Four estimates tested against bounds for the spin-1 XXZ model on a graph of five sites and seven bonds

The bonds ⟨ij⟩ are 1–2, 1–3, 2–3, 2–4, 2–5, 3–4, 3–5. H = Σ J [Δ SᵢᶻSⱼᶻ − SᵢˣSⱼˣ − SᵢʸSⱼʸ], in the sector whose total Sᶻ is N below its maximum. On which side of the lowest eigenvalue E₀ do the usual estimates from three moments of a state φ fall?
  (a) N = 4; J = 2; Δ = 1; φ is built from a configuration of lowest energy
  (b) N = 4; J = 4 on 2–3 and 6 elsewhere; Δ = 1; φ is built from a configuration of lowest energy

Bounds are rounded outwards (lower ones down, upper ones up), while estimates and Ritz values are rounded to the nearest. Percentages come from the rounded numbers as printed.

(a) Label each site by its number m of steps down from Sᶻ = 1, and write each coefficient as ψ times the root of the product of the binomial coefficients C(2, m). No off-diagonal element is positive, so by Perron–Frobenius some ground state is nonnegative and has every symmetry. Up to the site permutations (1 4 5), (1 4) and (2 3), the amplitudes (with their weights) are ψ₁ on 22000 (6), ψ₂ on 21100 (12), ψ₃ on 21010 (48), ψ₄ on 20020 (3), ψ₅ on 20011 (12), ψ₆ on 12100 (24), ψ₇ on 12010 (24), ψ₈ on 11110 (48), ψ₉ on 11011 (32), ψ₁₀ on 02200 (1). The weight w counts the configurations that share an amplitude, times that product. H is symmetric for the squared norm Σ wψ², and ⟨H⟩ = Σ wψ(Hψ)/Σ wψ². On the amplitudes, H acts as
  (Hψ)₁ = −2ψ₁ − 4ψ₂ − 8ψ₃ − 4ψ₆
  (Hψ)₂ = −2ψ₁ − 8ψ₃ − 4ψ₆
  (Hψ)₃ = −ψ₁ − 2ψ₂ − 2ψ₃ − ψ₄ − 2ψ₅ − 2ψ₇ − 4ψ₈
  (Hψ)₄ = −16ψ₃ − 2ψ₄
  (Hψ)₅ = −8ψ₃ − 2ψ₅ − 8ψ₉
  (Hψ)₆ = −ψ₁ − 2ψ₂ − 6ψ₆ − 4ψ₇ − 8ψ₈ − ψ₁₀
  (Hψ)₇ = −4ψ₃ − 4ψ₆ − 2ψ₇ − 4ψ₈ − 4ψ₉
  (Hψ)₈ = −4ψ₃ − 4ψ₆ − 2ψ₇ − 4ψ₉
  (Hψ)₉ = −3ψ₅ − 3ψ₇ − 6ψ₈ − 2ψ₉
  (Hψ)₁₀ = −24ψ₆ − 10ψ₁₀

φ = (0, 0, 0, 0, 0, 0, 0, 0, 0, 1) has Hφ = (0, 0, 0, 0, 0, −1, 0, 0, 0, −10) and H²φ = (4, 4, 0, 0, 0, 16, 4, 4, 0, 124). Its means of H, H² and H³ are −10, 124, −1624, so its energy is η = −10, with variance σ² = 24 and third central moment κ = 96. In the span of φ and Hφ, the Ritz values are η + y ± √(y² + σ²) with y = κ/(2σ²), here −8 ± √(4 + 24) ≈ −13.292, −2.708, and φ's squared overlap with the lower state is p = [1 + y/√(y² + σ²)]/2 ≈ 0.689.

For any positive ψ, the lowest level is a weighted average of the entry-by-entry ratios Hψ/ψ, as the overlap of ψ with that nonnegative ground state shows. So the least ratio is a lower bound (Barta), while ⟨H⟩ is an upper bound. ψ = (9, 7, 6, 7, 7, 14, 9, 7, 6, 45) gives Hψ = (−150, −122, −102, −110, −110, −244, −150, −122, −102, −786), with ratios of about −16.67, −17.43, −17, −15.71, −15.71, −17.43, −16.67, −17.43, −17, −17.47. The least gives E₀ ≥ −262/15 ≥ −17.4667, and ⟨H⟩ = (−8100 − 10248 − 29376 − 2310 − 9240 − 81984 − 32400 − 40992 − 19584 − 35370)/(486 + 588 + 1728 + 147 + 588 + 4704 + 1944 + 2352 + 1152 + 2025) ≤ −17.1569.

Hence −17.4667 ≤ E₀ ≤ −17.1569, a gap of 4.3% of the trial energy's depth below the best unsymmetrized configuration (at −10). Numerically (uncertified) E₀ ≈ −17.1774, so the lower bound has 93% of the slack.

Set against that enclosure, the estimates from φ (with the Ritz values and p unrounded) are
  Weinstein, η − σ: −14.899, above E₀
  Temple, η − σ²/(β − η) with the upper Ritz value for β: −13.292, above E₀
  Davidson, which multiplies the lower Ritz value's gain on η by 2 − p: −14.315, above E₀
  connected moments, η − σ⁴/κ: −16.000, above E₀
Temple's formula has returned the lower Ritz value, an upper bound: it needs a β that is at most the second level. Weinstein's interval η ± σ always holds some level, but here not the lowest.

(b) Now
  (Hψ)₁ = −4ψ₁ − 8ψ₂ − 24ψ₃ − 12ψ₆
  (Hψ)₂ = −4ψ₁ − 24ψ₃ − 12ψ₆
  (Hψ)₃ = −3ψ₁ − 6ψ₂ − 4ψ₃ − 3ψ₄ − 6ψ₅ − 6ψ₇ − 12ψ₈
  (Hψ)₄ = −48ψ₃ − 8ψ₄
  (Hψ)₅ = −24ψ₃ − 8ψ₅ − 24ψ₉
  (Hψ)₆ = −3ψ₁ − 6ψ₂ − 16ψ₆ − 12ψ₇ − 24ψ₈ − 3ψ₁₀
  (Hψ)₇ = −12ψ₃ − 12ψ₆ − 4ψ₇ − 8ψ₈ − 12ψ₉
  (Hψ)₈ = −12ψ₃ − 12ψ₆ − 4ψ₇ − 12ψ₉
  (Hψ)₉ = −9ψ₅ − 9ψ₇ − 18ψ₈ − 4ψ₉
  (Hψ)₁₀ = −72ψ₆ − 32ψ₁₀

φ = (0, 0, 0, 0, 0, 0, 0, 0, 0, 1) has Hφ = (0, 0, 0, 0, 0, −3, 0, 0, 0, −32) and H²φ = (36, 36, 0, 0, 0, 144, 36, 36, 0, 1240). Its means of H, H² and H³ are −32, 1240, −50048, so η = −32, with σ² = 216 and κ = 3456. The Ritz values are −24 ± √(64 + 216) ≈ −40.733, −7.267, and p ≈ 0.739.

ψ = (7, 6, 5, 6, 6, 13, 7, 6, 5, 51) gives Hψ = (−352, −304, −245, −288, −288, −646, −352, −304, −245, −2568), with ratios of about −50.29, −50.67, −49, −48, −48, −49.69, −50.29, −50.67, −49, −50.35. The least gives E₀ ≥ −152/3 ≥ −50.6667, and ⟨H⟩ = (−14784 − 21888 − 58800 − 5184 − 20736 − 201552 − 59136 − 87552 − 39200 − 130968)/(294 + 432 + 1200 + 108 + 432 + 4056 + 1176 + 1728 + 800 + 2601) ≤ −49.8791.

Hence −50.6667 ≤ E₀ ≤ −49.8791, a gap of 4.4% of the trial energy's depth below the best unsymmetrized configuration (at −32). Numerically E₀ ≈ −49.8938, so the lower bound has 98% of the slack.

Set against that enclosure, the estimates from φ (with the Ritz values and p unrounded) are
  Weinstein: −46.697, above E₀
  Temple: −40.733, above E₀
  Davidson: −43.012, above E₀
  connected moments: −45.500, above E₀